Which operators carry a lower bound: 3 electrons in 6 orbitals of BeN at 2.95 Å

BeN, with its nuclei 2.95 Å apart along z. We keep 3 electrons in 6 localized ROHF/cc-pVDZ orbitals of the doublet, and freeze the other 8. Filled in the mean field: 1 = s(Be). Half filled: 2 = py(N). Empty: 3 = py(Be), 4 = px(Be), 5 = pz(Be), 6 = pz(N).

Let a_p and b_p remove an up and a down electron from orbital p, and E_pq = a_p†a_q + b_p†b_q. Then H = Σ h_pq E_pq + ½ Σ (pq|rs) (E_pq E_rs − δ_qr E_ps) is defined by these rounded integrals, with h_pq = h_qp and (pq|rs) = (qp|rs) = (rs|pq). Any others are set to zero. That can drop small repulsion integrals, apart from their mean field, which we add to h. With that and the rounding, this H is only a model of the active space. Energies are in millihartree.
h11 = −849, h22 = −905, h33 = −686, h44 = −685, h55 = −701, h66 = −899, h15 = −48, h16 = 41, h23 = −5, h56 = 39
(11|11) = 340, (11|22) = 187, (11|33) = 339, (11|44) = 339, (11|55) = 343, (11|66) = 200, (22|22) = 701, (22|33) = 169, (22|44) = 168, (22|55) = 188, (22|66) = 636, (33|33) = 365, (33|44) = 327, (33|55) = 330, (33|66) = 178, (44|44) = 365, (44|55) = 330, (44|66) = 179, (55|55) = 372, (55|66) = 200, (66|66) = 715
(13|13) = 71, (14|14) = 71, (15|15) = 74, (16|16) = 17, (26|26) = 36, (34|34) = 19, (35|35) = 20, (36|36) = 3, (45|45) = 20, (46|46) = 3, (56|56) = 3
(11|15) = 7, (11|16) = 25, (11|23) = 4, (11|56) = 3, (22|15) = 41, (22|16) = −69, (22|23) = −23, (22|56) = 13, (33|15) = 2, (33|16) = 30, (33|23) = 5, (33|56) = 3, (44|15) = 2, (44|16) = 30, (44|23) = 4, (44|56) = 3, (55|16) = 24, (55|23) = 4, (66|15) = 44, (66|16) = −78, (66|23) = −20, (66|56) = 15
(12|13) = 3, (12|26) = −5, (13|25) = 2, (13|36) = 14, (14|46) = 14, (15|16) = −7, (15|56) = 9, (16|23) = 3, (26|36) = −2

E₀ is the lowest energy of this finite-basis H for 3 electrons with total spin 1/2. ⟨H⟩ is linear in the moments γ_pq = ⟨E_pq⟩ and Γ(pq|rs) = ⟨E_pq E_rs⟩ − δ_qr γ_ps, the spin-free one- and two-electron reduced density matrices (RDMs). As H is real, we can take the state to be real, with γ_pq = γ_qp and Γ(pq|rs) = Γ(rs|pq) = Γ(qp|sr). Minimizing ⟨H⟩ over all values of the moments that meet a chosen set of necessary conditions is a semidefinite program, and gives a lower bound (the variational 2-RDM method, or bootstrap).

Our operators are the excitations E_pq, the triplet excitations M_pq = √6 b_p†a_q, the singlet pairs S_pq = b_q a_p + b_p a_q, the triplet pairs T_pq = √6 a_q a_p, the hole pairs S† and T†, and c_p = √2 a_p and c†. The square roots only clear fractions. Averaging a state over all directions of its spin leaves γ and Γ unchanged, so we always do so, for trial states too. Then γ and Γ determine the averages of our operators' products. Normal ordering gives
⟨E_pq†E_rs⟩ = δ_pr γ_qs + Γ(qp|rs)
⟨M_pq†M_rs⟩ = 3δ_pr γ_qs − Γ(qp|rs) − 2Γ(qs|rp)
⟨S_pq†S_rs⟩ = Γ(pr|qs) + Γ(ps|qr)
⟨T_pq†T_rs⟩ = Γ(pr|qs) − Γ(ps|qr)

The N-representability conditions that we impose are:
- Sum rules, two for the number of electrons and one for the total spin: R = Σ γ_pp − 3, R_pq = Σ_r Γ(pq|rr) − 2γ_pq and V = Σ Γ(pq|qp) are zero.
- Box bounds: 0 ≤ γ_pp ≤ 2, 0 ≤ Γ(pp|qq) ≤ 4, and any other γ is within ±1 and Γ within ±2.
- ⟨A†A⟩ ≥ 0 for each single operator A above.
- The square O†O has ⟨O†O⟩ ≥ 0 for every real combination O of the operators in a chosen basis, so that their moment matrix ⟨A†B⟩ is positive semidefinite. It has a block for each type of operator, and the constant 1 counts as type E. Complete blocks give the P (S, T), Q (S†, T†) and G (E, M) conditions.

This H is small enough to diagonalize, so we do that first. To make a trial state, we take the main kets of the exact lowest state, and optimize and round their amplitudes. This trial state, which we don't normalize, gives an upper bound. In its kets, pq creates the singlet pair a_p†b_q† + a_q†b_p†, pp creates a_p†b_p†, and a lone p creates a_p†.
ψ = 50|11 2⟩ − 10|55 2⟩ − 9|33 2⟩ − 9|44 2⟩ + 2|56 2⟩ − |66 2⟩
Its energy is U ≈ −1929.505, and its correlation energy, counted from its first ket, is 41. The orbitals hold 1.80, 1.00, 0.06, 0.06, 0.08 and 0.00 electrons. By the gap we mean U minus the lower bound, and by a gain or loss a rise or fall of the lower bound. We also use E₀ to judge our progress and decide when to stop.

We start with all 157 operators in the basis. The bound is then −1933.20, and the gap is 3.69. Adding the T1 and T2 conditions as well, ⟨O†O + OO†⟩ ≥ 0 for every cubic O, would leave 1.210. The question is which of our operators the bound needs, if we let the gap grow to a limit of about 13. Choices are made before rounding, and ties or very near ties are broken arbitrarily. Gains, losses and computed bounds follow from the rounded gaps, so a very small gain or loss shows as zero. Moments, matrix entries, weights and other diagnostics are each rounded from unrounded values, so they can disagree in the last digits, or show as zero when small. Numbers are computed in floating point unless they are called proved. Proved bounds are rounded outwards, and the windows between them come from the printed numbers, as do percentages. By the minimizer we mean the optimal moments, taken near their analytic centre if they aren't unique.

Leaving aside the smallest blocks:
block | operators | gap without it | gap with no other block
E | 37 | 109.3 | 71.0
M | 36 | 4.50 | 599
S | 21 | 42.1 | 1174
S† | 21 | 4.00 | 1637
T | 15 | 4.19 | 3047
T† | 15 | 3.69 | 2942

The dual solution is a certificate: it writes ⟨H⟩ as the bound plus nonnegative terms, such as weighted squares. A term's slack is its value in ψ, so the slacks add up to the gap and show where the bound, or ψ, falls short. In a tight certificate, an operator's square can therefore have a large weight only if the operator nearly annihilates ψ. A certificate's split into squares isn't unique, so squares that we quote in different places can come from different splits.

These are some of the certificate's main squares:
weight | operator | slack
261 | E55 + 0.98 E11 + 0.96 E44 − 1.93 + … | 0.85
71 | S44 + 0.22 S11 + 0.1 S16 + 0.1 S55 + … | 0.02
42 | S33 + 0.4 S55 + 0.28 S11 + 0.16 S16 + … | 0.03
32 | E15 + 0.19 E51 + 0.15 E66 − 0.08 + … | 0.06
18 | E53 − 0.99 E35 − 0.37 E63 − 0.15 E36 + … | 0.08
16 | S55 + 0.25 S56 + 0.19 S11 + 0.1 S16 + … | 0.0005
12 | M15 + 0.29 M55 + 0.24 M66 − 0.18 M51 + … | 0.02
11 | M13 + 0.5 M53 + 0.48 M35 − 0.23 M63 + … | 0.22
10 | S11† + 0.2 S16† + 0.17 S55† + 0.15 S33† + … | 0.71
To see why S44 and S11 go together, note that S44|44 2⟩ = S11|11 2⟩. These kets have amplitudes −9 and 50 in ψ, so they cancel in S44 + 0.18 S11. Its square averages to 0 in ψ, against 0.12 for S44 alone.
Note that S33|33 2⟩ = S11|11 2⟩. These kets have amplitudes −9 and 50 in ψ, so they cancel in S33 + 0.18 S11. Its square averages to 0 in ψ, against 0.12 for S33 alone.
Note that E15|55 2⟩ = E51|11 2⟩. These kets have amplitudes −10 and 50 in ψ, so they cancel in E15 + 0.2 E51. Its square averages to 0.0029 in ψ, against 0.075 for E15 alone.

Losses from leaving out sum rules instead: the R_pp → 0.19; the other R_pq → 0.00; the spin rules → 0.20; all but R → 0.39.

We first remove the whole of blocks T†, c and c†, which leaves a gap of 3.69. We then try removing each operator in turn, and drop E21, E22, E24, E25, E34, E42, E43, M14, M23, M24, M25, M26, M32, M33, M34, M41, M42, M43, M45, M46, M52, M54, M56, M64, M65, S24, S34, S12†, S13†, S14†, S15†, S22†, S24†, S25†, S26†, S34†, S35†, S36†, S45†, S46†, T24, T34 and T36, which add little. That leaves a gap of 3.76. From here we remove one operator at a time. Removing an operator is like adding an infinite ε to its diagonal entry in the moment matrix. As ε grows, the bound falls at the rate Z, the operator's diagonal entry in the certificate's Gram matrix. But Z shrinks as other operators take over, at first over the range r = −Z/(dZ/dε). So Zr is a rough guide to the loss. It is usually too low, and far too low if the others can't take over fully. One extra solve gives Z and r for every operator, from the interior-point solver's Hessian on the central path at a barrier weight of gap/200. The first time, we try every removal by solving again. After that we try the four with the least Zr, five at random, and those that lost least when last tried. We take the one that loses least, and the tables show it with a random sample of the others that we tried.

Next we remove these, with the gap after each: M36 → 3.76; E46 → 3.77; E14 → 3.78; E41 → 3.78; E45 → 3.78; E54 → 3.78; E64 → 3.78; E52 → 3.80; M22 → 3.81; T14 → 3.85; T25 → 3.87.

With 76 operators left, the gap is 3.87. We try 11 removals, and show 7.
operator | Z | r | Zr | loss
1 | 932 | 0.066 | 62 | 131.4
E32 | 0.055 | 1.0 | 0.055 | 0.10
E44 | 241 | 0.16 | 39 | 203.2
M11 | 0.33 | 0.22 | 0.073 | 0.19
S23† | 0.060 | 1.0 | 0.060 | 0.06
T12 | 0.049 | 1.7 | 0.083 | 0.09
T26 | 0.55 | 0.050 | 0.028 | 0.19
We remove S23†, which puts a singlet pair into py(N) and py(Be).

With 75 operators left, the gap is 3.93. We try 9 removals, and show 8.
operator | Z | r | Zr | loss
E32 | 0.047 | 0.90 | 0.042 | 0.07
E36 | 0.29 | 0.14 | 0.041 | 0.06
M35 | 1.3 | 0.046 | 0.060 | 0.08
M53 | 1.4 | 0.038 | 0.053 | 0.07
S22 | 16 | 0.010 | 0.16 | 16.22
S23 | 2.3 | 0.051 | 0.12 | 0.70
T26 | 0.54 | 0.055 | 0.030 | 0.21
T56 | 3.1 | 0.052 | 0.16 | 0.27
We remove E36, which moves an electron from pz(N) to py(Be).

Next we remove these, with the gap after each: M55 → 4.05; M53 → 4.10; M35 → 4.12.

With 71 operators left, the gap is 4.12. We try 11 removals, and show 8.
operator | Z | r | Zr | loss
M11 | 0.17 | 0.25 | 0.043 | 0.10
M16 | 2.0 | 0.24 | 0.48 | 0.67
M63 | 0.22 | 0.12 | 0.026 | 0.02
S16† | 0.18 | 0.27 | 0.049 | 0.13
T12 | 0.046 | 1.8 | 0.083 | 0.10
T13 | 15 | 0.011 | 0.17 | 0.11
T16 | 1.4 | 0.50 | 0.70 | 1.06
T26 | 0.54 | 0.063 | 0.034 | 0.24
We remove M63, which moves an electron from py(Be) to pz(N) and flips its spin.

With 70 operators left, the gap is 4.14. We try 10 removals, and show 6.
operator | Z | r | Zr | loss
E31 | 0.30 | 0.35 | 0.11 | 0.22
E32 | 0.053 | 0.93 | 0.049 | 0.10
M61 | 0.042 | 3.3 | 0.14 | 0.19
S36 | 5.2 | 0.20 | 1.0 | 2.32
T12 | 0.045 | 1.8 | 0.081 | 0.10
T26 | 0.55 | 0.066 | 0.036 | 0.26
We remove T12, which takes a triplet pair from s(Be) and py(N). That makes E33 matter more: its loss rises from 161.4 to 271.1.
The new minimizer has Γ(11|23) = 0.05 (0.00 in ψ; coefficient 8 in ⟨H⟩, counting every term with this moment) and Γ(13|25) = −0.05 (0.00 in ψ; coefficient 4 in ⟨H⟩). For A = T13, B = T35 and C = T12,
⟨A†A⟩ = Γ(11|33) − Γ(13|31) = 0.000
⟨A†B⟩ = Γ(13|35) − Γ(15|33) = 0.0000, ⟨B†B⟩ = Γ(33|55) − Γ(35|53) = 0
⟨A†C⟩ = Γ(11|23) − Γ(12|31) = 0.086, ⟨B†C⟩ = Γ(13|25) − Γ(15|23) = −0.074, ⟨C†C⟩ = Γ(11|22) − Γ(12|21) = 2.23
So O = A − 0.9B − 0.1C has ⟨O†O⟩ = −0.0082, against 0.027 in ψ.

Next we remove T13, which leaves a gap of 4.32.

With 68 operators left, the gap is 4.32. We try 9 removals, and show 7.
operator | Z | r | Zr | loss
M11 | 0.14 | 0.31 | 0.043 | 0.09
M12 | 0.25 | 0.28 | 0.070 | 0.12
M16 | 2.0 | 0.25 | 0.50 | 0.72
M44 | 12 | 0.0058 | 0.070 | 0.15
S35 | 33 | 0.011 | 0.36 | 8.65
S16† | 0.13 | 0.28 | 0.036 | 0.11
T26 | 0.39 | 0.071 | 0.028 | 0.23
We remove M11, which flips the spin in s(Be).
The new minimizer has Γ(11|66) = 0.36 (0.00 in ψ) and γ15 = −0.026 (0.000 in ψ; coefficient −96 in ⟨H⟩). For A = M15, B = M11, C = M66 and D = M51,
⟨A†A⟩ = 3γ55 − 2Γ(11|55) − Γ(15|51) = 0.219
⟨A†B⟩ = 3γ15 − 3Γ(11|15) = −0.020, ⟨B†B⟩ = 3γ11 − 3Γ(11|11) = 0.236
⟨A†C⟩ = −Γ(15|66) − 2Γ(16|65) = −0.099, ⟨B†C⟩ = −Γ(11|66) − 2Γ(16|61) = −0.314, ⟨C†C⟩ = 3γ66 − 3Γ(66|66) = 0.71
⟨A†D⟩ = −3Γ(15|15) = 0.992, ⟨B†D⟩ = −3Γ(11|15) = 0.059, ⟨C†D⟩ = −Γ(15|66) − 2Γ(16|65) = −0.10, ⟨D†D⟩ = 3γ11 − 2Γ(11|55) − Γ(15|51) = 5.23
So O = A + 0.6B + 0.4C − 0.2D has ⟨O†O⟩ = −0.022, against 0.010 in ψ.

Next we remove these, with the gap after each: S16† → 4.51; M12 → 4.60.

With 65 operators left, the gap is 4.60. We try 11 removals, and show 6.
operator | Z | r | Zr | loss
E32 | 0.063 | 0.90 | 0.057 | 0.10
M51 | 0.49 | 1.3 | 0.64 | 0.79
S55 | 30 | 0.10 | 3.0 | 24.00
S56† | 0.12 | 1.0 | 0.12 | 0.16
T26 | 0.41 | 0.077 | 0.032 | 0.27
T35 | 22 | 0.0026 | 0.057 | 0.27
We remove E32, which moves an electron from py(N) to py(Be).
The new minimizer has Γ(15|23) = 0.132 (0.00 in ψ; coefficient 0 in ⟨H⟩), γ11 = 1.75, γ22 = 0.74, γ55 = 0.080, Γ(15|15) = −0.316, Γ(15|32) = −0.03, Γ(15|51) = −0.013 and Γ(23|32) = −0.01. For O = E15 − 0.2 E32 + 0.2 E51,
⟨O†O⟩ = [γ55 + Γ(15|51)] + 0.04[γ22 + Γ(23|32)] + 0.04[γ11 + Γ(15|51)] − 0.4Γ(15|23) + 0.4Γ(15|15) − 0.08Γ(15|32) = 0.0670 + 0.0292 + 0.0695 − 0.0528 − 0.1264 + 0.0024 = −0.0111, against 0.042 in ψ.

With 64 operators left, the gap is 4.70. We try 12 removals, and show 8.
operator | Z | r | Zr | loss
M44 | 12 | 0.0075 | 0.090 | 0.15
M61 | 0.034 | 3.3 | 0.11 | 0.12
S22 | 18 | 0.012 | 0.22 | 16.82
S45 | 32 | 0.0020 | 0.064 | 0.46
S46 | 5.9 | 0.039 | 0.23 | 1.07
S56† | 0.11 | 1.0 | 0.11 | 0.15
T26 | 0.40 | 0.073 | 0.029 | 0.24
T35 | 23 | 0.0024 | 0.055 | 0.24
We remove M61, which moves an electron from s(Be) to pz(N) and flips its spin. That makes S11† matter more: its loss rises from 0.34 to 0.53.
The new minimizer has Γ(16|65) = 0.09 (0.00 in ψ; coefficient 0 in ⟨H⟩) and Γ(11|55) = 0.025 (0.000 in ψ). For A = M15, B = M51, C = M66 and D = M61,
⟨A†A⟩ = 3γ55 − 2Γ(11|55) − Γ(15|51) = 0.211
⟨A†B⟩ = −3Γ(15|15) = 0.970, ⟨B†B⟩ = 3γ11 − 2Γ(11|55) − Γ(15|51) = 5.21
⟨A†C⟩ = −Γ(15|66) − 2Γ(16|65) = −0.154, ⟨B†C⟩ = −Γ(15|66) − 2Γ(16|65) = −0.15, ⟨C†C⟩ = 3γ66 − 3Γ(66|66) = 0.86
⟨A†D⟩ = −3Γ(15|16) = −0.276, ⟨B†D⟩ = −2Γ(11|56) − Γ(15|61) = 0.17, ⟨C†D⟩ = 3γ16 − 3Γ(16|66) = −0.37, ⟨D†D⟩ = 3γ11 − 2Γ(11|66) − Γ(16|61) = 4.43
So O = A − 0.2B + 0.2C + 0.1D has ⟨O†O⟩ = −0.016, against 0.020 in ψ.

With 63 operators left, the gap is 4.82. We try 14 removals, and show 6.
operator | Z | r | Zr | loss
E31 | 0.39 | 0.40 | 0.16 | 0.38
M21 | 0.038 | 4.8 | 0.18 | 0.31
M44 | 11 | 0.0082 | 0.090 | 0.15
M62 | 0.052 | 3.2 | 0.17 | 0.38
S56† | 0.19 | 1.1 | 0.21 | 0.33
T16 | 1.7 | 0.63 | 1.1 | 1.47
We remove M44, which flips the spin in px(Be).
The new minimizer has Γ(46|64) = −0.06 (0.00 in ψ; coefficient 3 in ⟨H⟩) and Γ(16|65) = 0.09 (0.00 in ψ; coefficient 0 in ⟨H⟩). For A = M44, B = M15, C = M51 and D = M66,
⟨A†A⟩ = 3γ44 − 3Γ(44|44) = 0
⟨A†B⟩ = −2Γ(14|45) − Γ(15|44) = 0.0046, ⟨B†B⟩ = 3γ55 − 2Γ(11|55) − Γ(15|51) = 0.210
⟨A†C⟩ = −2Γ(14|45) − Γ(15|44) = 0.005, ⟨B†C⟩ = −3Γ(15|15) = 0.970, ⟨C†C⟩ = 3γ11 − 2Γ(11|55) − Γ(15|51) = 5.21
⟨A†D⟩ = −Γ(44|66) − 2Γ(46|64) = 0.058, ⟨B†D⟩ = −Γ(15|66) − 2Γ(16|65) = −0.153, ⟨C†D⟩ = −Γ(15|66) − 2Γ(16|65) = −0.15, ⟨D†D⟩ = 3γ66 − 3Γ(66|66) = 0.86
So O = A − 0.5B + 0.1C − 0.1D has ⟨O†O⟩ = −0.011, against 0.0023 in ψ.

Next we remove these, with the gap after each: S66† → 5.15; T26 → 5.36; T35 → 5.36; E26 → 5.51; S56† → 5.75; S33† → 5.94; S44† → 5.98; S11† → 5.98; S55† → 5.98; T56 → 6.20; M62 → 6.48; S45 → 6.88; T45 → 6.88; T46 → 6.88.

With 48 operators left, the gap is 6.88. We try 9 removals, and show 6.
operator | Z | r | Zr | loss
E11 | 263 | 1.7 | 447 | 228.0
E63 | 1.9 | 0.062 | 0.12 | 0.27
S23 | 1.5 | 0.048 | 0.072 | 8.56
S35 | 26 | 0.013 | 0.34 | 8.07
S56 | 1.4 | 0.094 | 0.13 | 0.57
T16 | 1.2 | 0.55 | 0.66 | 1.04
We remove E63, which moves an electron from py(Be) to pz(N).
The new minimizer has γ22 = 0.73 (1.00 in ψ), Γ(12|36) = −0.094 (0.00 in ψ; coefficient 0 in ⟨H⟩), γ33 = 0.068, Γ(12|21) = −0.66, Γ(12|35) = 0.04, Γ(35|53) = 0.00, Γ(35|63) = 0.03 and Γ(36|63) = −0.04. For O = E63 + 0.8 E12 − 0.5 E53,
⟨O†O⟩ = [γ33 + Γ(36|63)] + 0.64[γ22 + Γ(12|21)] + 0.25[γ33 + Γ(35|53)] + 1.6Γ(12|36) − Γ(35|63) − 0.8Γ(12|35) = 0.028 + 0.045 + 0.017 − 0.150 − 0.030 − 0.032 = −0.122, against 0.14 in ψ.

Next we remove these, with the gap after each: M21 → 7.33; M13 → 7.33; M31 → 7.33.

With 44 operators left, the gap is 7.33. We try 9 removals, and show 5.
operator | Z | r | Zr | loss
E35 | 6.1 | 0.029 | 0.18 | 0.34
E55 | 266 | 0.23 | 61 | 261.6
E62 | 0.20 | 0.76 | 0.15 | 0.48
S25 | 4.1 | 0.048 | 0.20 | 0.52
S44 | 79 | 1.6 | 126 | 273.1
We remove E35, which moves an electron from pz(Be) to py(Be).
The new minimizer has γ22 = 0.76 (1.00 in ψ) and Γ(12|35) = 0.05 (0.00 in ψ; coefficient 0 in ⟨H⟩). For A = E53, B = E12, C = E35 and D = E13,
⟨A†A⟩ = γ33 + Γ(35|53) = 0.064
⟨A†B⟩ = Γ(12|35) = 0.053, ⟨B†B⟩ = γ22 + Γ(12|21) = 0.080
⟨A†C⟩ = Γ(35|35) = 0.066, ⟨B†C⟩ = Γ(12|53) = −0.003, ⟨C†C⟩ = γ55 + Γ(35|53) = 0.084
⟨A†D⟩ = Γ(13|35) = −0.009, ⟨B†D⟩ = γ23 + Γ(12|31) = 0.040, ⟨C†D⟩ = Γ(13|53) = 0.010, ⟨D†D⟩ = γ33 + Γ(13|31) = 0.06
So O = A − 0.7B − 0.7C + 0.5D has ⟨O†O⟩ = −0.054, against 0.067 in ψ.

Next we remove these, with the gap after each: E53 → 7.85; S25 → 7.85; S56 → 8.44; E62 → 9.07; T16 → 9.79.

With 38 operators left, the gap is 9.79. We try 10 removals, and show 7.
operator | Z | r | Zr | loss
E12 | 4.8 | 0.12 | 0.58 | 1.37
E13 | 9.1 | 0.021 | 0.19 | 1.14
E31 | 0.60 | 0.45 | 0.27 | 0.74
E66 | 1.5 | 0.39 | 0.59 | 18.27
S15 | 64 | 0.083 | 5.3 | 13.66
T15 | 3.1 | 0.025 | 0.078 | 7.97
T23 | 7.3 | 0.014 | 0.10 | 7.97
We remove E31, which moves an electron from s(Be) to py(Be).
The new minimizer has γ22 = 0.76 (1.00 in ψ), Γ(12|31) = −0.145 (0.00 in ψ; coefficient 6 in ⟨H⟩), Γ(12|13) = −0.30 (0.00 in ψ; coefficient 6 in ⟨H⟩), γ11 = 1.71, γ23 = 0.112, γ33 = 0.07, Γ(12|21) = −0.75, Γ(13|13) = −0.32 and Γ(13|31) = 0. For O = E12 + 0.8 E13 + 0.3 E31,
⟨O†O⟩ = [γ22 + Γ(12|21)] + 0.64[γ33 + Γ(13|31)] + 0.09[γ11 + Γ(13|31)] + 1.6[γ23 + Γ(12|31)] + 0.6Γ(12|13) + 0.48Γ(13|13) = 0.010 + 0.045 + 0.154 − 0.053 − 0.180 − 0.154 = −0.178, against 0.14 in ψ.

With 37 operators left, the gap is 10.53. We try 12 removals, and show 6.
operator | Z | r | Zr | loss
E12 | 5.2 | 0.17 | 0.88 | 0.63
E13 | 2.6 | 0.14 | 0.36 | 0.63
E15 | 47 | 0.078 | 3.7 | 35.8
E66 | 1.6 | 0.35 | 0.56 | 17.97
M16 | 3.2 | 0.15 | 0.48 | 1.91
T23 | 7.8 | 0.014 | 0.11 | 7.99
We remove E12, which moves an electron from py(N) to s(Be).
The new minimizer has Γ(12|31) = −0.39 (0.00 in ψ; coefficient 6 in ⟨H⟩), γ22 = 0.76 (1.00 in ψ), γ23 = 0.21, γ33 = 0.07, Γ(12|21) = −0.76 and Γ(13|31) = 0.00. For O = E12 + 0.8 E13,
⟨O†O⟩ = [γ22 + Γ(12|21)] + 0.64[γ33 + Γ(13|31)] + 1.6[γ23 + Γ(12|31)] = 0.00 + 0.04 − 0.29 = −0.25, against 0.14 in ψ.

Next we remove E13, which leaves a gap of 11.16.

Every removal that we try now would take the gap past our limit, so we stop. A check of all the removals shows that the cheapest, of M16, would raise it to 13.02. We end with these 35 operators, for which the bound is −1940.67 and the gap is 11.16:
Block E: 1, E11, E15, E16, E23, E33, E44, E51, E55, E56, E61, E65, E66
Block M: M15, M16, M51, M66
Block S: all but S24, S25, S34, S45 and S56
Block T: T15, T23

Losses don't add. Two operators that can stand in for each other lose more together than the sum, and two that need each other lose less. We try a random 40 of the 376 pairs that share an orbital or a block. These are the three that lose most relative to the sum, the two that lose least, and three more at random:
A | B | without A | without B | without both
E15 | E51 | 35.7 | 14.55 | 375
E23 | S23 | 128.1 | 27.1 | 267.3
E33 | E66 | 629 | 18.03 | 685
E56 | S16 | 15.89 | 139.5 | 181.0
E65 | S16 | 46.1 | 139.5 | 241.2
S12 | S35 | 38.1 | 7.75 | 38.1
S13 | T23 | 72.6 | 7.97 | 80.6
S44 | S55 | 273.1 | 86.0 | 319

For a proof in whole numbers, we take the conditions that we chose, and leave out operators or split blocks wherever that loses little. We then search for whole numbers near their sum-of-squares certificate for 20⟨H⟩, by lattice reduction and simulated annealing, having found nothing good enough for 2⟨H⟩, 4⟨H⟩ or 10⟨H⟩. Each Gram matrix Z below is given by its lower triangle. It is positive semidefinite, since in Gaussian elimination every pivot is positive, and so Σ Z_AB ⟨A†B⟩ ≥ 0.

1: 19877
E55: −10783 5888
E11: −10331 5603 5378
E44: −9964 5410 5174 5010
E33: −9909 5382 5170 4959 5000
E15: 983 −649 −492 −502 −513 1027
E16: −2769 1528 1448 1389 1412 −248 425
E23: −1000 530 470 530 368 0 60 390
E65: 1744 −982 −915 −869 −899 193 −283 0 224
E56: −1355 722 717 669 699 29 191 0 −120 123
E51: 545 −319 −276 −278 −267 220 −94 −40 65 −13 55
E66: −386 178 194 195 163 123 17 90 11 29 14 49
E61: −409 232 204 211 188 −109 58 60 −37 9 −32 3 23
Pivots: 19877, 38, 8.4, 12, 11, 446, 4.9, 15, 13, 2.4, 0.27, 0.84, 0.28

M15: 669
M16: 142 73
M51: −120 −21 22
M66: 93 26 −16 14
Pivots: 669, 43, 0.009, 0.07

S44: 1674
S33: 95 1403
S15: 0 0 1389
S66: 15 15 137 674
S22: 0 0 0 180 381
S11: 355 355 44 56 0 170
S55: 100 100 74 75 0 80 135
S16: 140 140 282 −111 −50 64 43 123
S23: 0 91 20 −20 −5 30 0 0 68
Pivots: 1674, 1398, 1389, 660, 332, 10, 25, 0.67, 10

S13: 1578
S26: 0 878
S35: 0 0 558
S36: 280 −40 0 218
S12: 60 −100 40 0 18
Pivots: 1578, 878, 558, 166, 0.07

S14: 1578
S46: 280 218
Pivots: 1578, 168

T23: 300
T15: −20 142
Pivots: 300, 141

Single squares, with |O|² = O†O: 140|E12|² + 574|M44|² + 376|M33|² + 558|S45|² + 538|S34|² + 158|S25|² + 158|S24|² + 129|T56|²
Sum rules: −6318 R − 2239 R11 + 1640 R15 − 2560 R16 + 5961 R22 − 900 R23 − 2949 R33 − 2907 R44 − 2359 R55 + 520 R56 + 5874 R66 − 79 V
Subtract the averages of all these from 20⟨H⟩. For example, these coefficients of 20⟨H⟩ split as follows:
γ56: 1560 = 1748 (E) + 852 (M) − 1040 (sum rules)
Γ(13|13): 1420 = 1420 (S)
Γ(14|14): 1420 = 1420 (S)
Γ(15|15): 1480 = 440 (E) + 720 (M) + 320 (S)
Γ(15|16): −280 = −406 (E) + 126 (M)
Γ(16|16): 340 = 116 (E) + 224 (S)
Γ(34|34): 380 = 380 (S)
Γ(35|35): 400 = 400 (S)
Γ(45|45): 400 = 400 (S)
The remainder is −38831 + 50Γ(11|33) + 103Γ(11|55) + 366Γ(22|22) + 148Γ(22|44) + 7Γ(22|66) + 1940Γ(33|44) + 586Γ(33|55) + 91Γ(33|66) + 488Γ(44|55) + 5Γ(44|66), which by the box bounds is at least −38831.
So E₀ ≥ −38831/20. The computed bound was −1940.67, so this shorter proof gives up 0.88.

With the trial state, we have proved −1941.55 ≤ E₀ ≤ −1929.50, a window of 12.05, or 29% of ψ's correlation energy. Our earlier diagonalization gave E₀ ≈ −1929.98, so the lower bound is off by 11.57 and the upper by 0.48.